Casimir bounds for Cr₇Mn as a centred wheel with 7 spokes

Sites 1…7 are Cr³⁺ (s = 3/2); site 8 is Mn²⁺ (s = 5/2). H = Σ J Sᵢ·Sⱼ over 14 bonds (model values, cm⁻¹):
J = 12 on 1–8, 2–8, 3–8, 4–8, 5–8, 6–8, 7–8
J = 4 on 1–2, 1–7, 2–3, 3–4, 4–5, 5–6, 6–7
Bound E₀, the lowest of its 98,304 energies, by splitting H into solvable pieces.

Bounds are rounded outwards (lower ones down, upper ones up). Gaps come from the printed bounds.

If H is a sum of pieces, E₀ is at least the sum of their lowest eigenvalues. S(A) sums the spins on the sites A, so S(A)² = Σ s(s+1) + 2Σ Sᵢ·Sⱼ. Two such spins of sizes a and b, coupled to c (written a ⊗ b → c), have S(A)·S(B) = [c(c+1) − a(a+1) − b(b+1)]/2. Images are under the 14 symmetries generated by (2 7)(3 6)(4 5) and (1 2 3 4 5 6 7).

Minimizing each bond, E₀ ≥ −7×4×(3/2)×(3/2 + 1) − 7×12×(3/2)×(5/2 + 1) = −546. That would need S₈·S(1…7) = −7×5.25 = −36.75, below its minimum −28.75.

A star is a site with some of its neighbours. A linear program shares the couplings among stars:
  10 S₈·S(1…7) ≥ −10×(5/2)×(21/2 + 1) = −287.5
  2 S₁·S(2,7,8) ≥ −2×(3/2)×(11/2 + 1) = −19.5 [7 images]
Pairs in several pieces get their full J: 2×2 = 4 on 1–2; 10 + 2 = 12 on 1–8 (and pairs equivalent by symmetry). So E₀ ≥ −287.5 − 7×19.5 = −424. No weights do better: ⟨Sᵢ·Sⱼ⟩ = −79/28 on 1–2, 1–7, 2–3, 3–4, 4–5, 5–6, 6–7; −115/28 on 1–8, 2–8, 3–8, 4–8, 5–8, 6–8, 7–8 obeys all such inequalities at this energy. But it makes S(1,2,8)² = 16.25 + 2×(−79/28 − 2×115/28) = −163/28, below its minimum 0.75.

Adding triangles:
  4 S₈·S(1…7) ≥ −4×(5/2)×(21/2 + 1) = −115
  2 S(1,2,8)² ≥ 2×(1/2)×(3/2) = 1.5; likewise S(1,7,8)², S(2,3,8)², S(3,4,8)², S(4,5,8)², S(5,6,8)² and S(6,7,8)²
Pairs in several pieces get their full J: 3×4 = 12 on 1–8 (and pairs equivalent by symmetry). Subtract the squares' s(s+1) terms, 14×8.75 + 28×3.75 = 227.5. So E₀ ≥ −115 + 7×1.5 − 227.5 = −332. Bicliques such as S(1,3)·S(2,8) gain nothing.

S(A)², S(B)² and S(A)·S(B) commute, so mixed pieces are solvable too, bonded or not:
  12 S₈·S(1…7) + 1.35 S(1…7)² is least at 5/2 ⊗ 21/2 → 8: 12×(−28.75) + 1.35×120.75 = −181.9875
  −0.9 S(1,2)·S(4,5) + 0.325 S(1,2)² + 0.325 S(4,5)² is least at 3 ⊗ 3 → 6: −0.9×9 + 0.325×12 + 0.325×12 = −0.3 [7 images]
  −1.8 S₁·S₃ ≥ −1.8×(3/2)×(3/2) = −4.05; likewise S₁·S₆, S₂·S₄, S₂·S₇, S₃·S₅, S₄·S₆ and S₅·S₇
Pairs in several pieces get their full J: 2.7 + 2×0.65 = 4 on 1–2; 2.7 − 0.9 − 1.8 = 0 on 1–3; 2.7 − 3×0.9 = 0 on 1–4 (and pairs equivalent by symmetry). Subtract the squares' s(s+1) terms, 18.55×3.75 = 69.5625. So E₀ ≥ −181.9875 − 7×0.3 − 7×4.05 − 69.5625 = −282.

Any state's mean energy bounds E₀ from above. A collinear state with 8 down frustrates 1–2, 1–7, 2–3, 3–4, 4–5, 5–6, 6–7 and gives −7×45 + 7×9 = −252. In a coupled state Sᵢ acts as gᵢS(A) (projection theorem), with g = 1 at first. Joining A to B adds the energy K times the product S(A)·S(B), where K = Σ J gᵢgⱼ over the bonds between them:
  Align S(1…7) to 21/2: g = 1/7, inner bonds 7×4×2.25 = 63.
  S(1…7) with S₈, 21/2 ⊗ 5/2 → 8: product (72 − 120.75 − 8.75)/2 = −28.75, K = 7×12×(1/7) = 12, energy −345.
So E₀ ≤ 63 − 345 = −282, with S = 8.

method | certified E₀ | relative gap to −282.00
14 bonds | ≥ −546.00 | 94%
+ 148 stars | ≥ −424.00 | 50%
+ 7 triangles | ≥ −332.00 | 18%
+ 7 bicliques | ≥ −332.00 | 18%
15 pieces as above | ≥ −282.00 | 0
SDP, ⟨O†O⟩ ≥ 0 for O linear in the spins (4 moments, <0.1 s) | ≥ −376.18 | 33%
SDP, O quadratic (44 moments, <0.1 s) | ≥ −282.001 | <0.001%
collinear | ≤ −252.00 | 11%
coupled | ≤ −282.00 | 0

The bounds meet: E₀ = −282 cm⁻¹ exactly, and the coupled state minimizes every piece of the last split at once.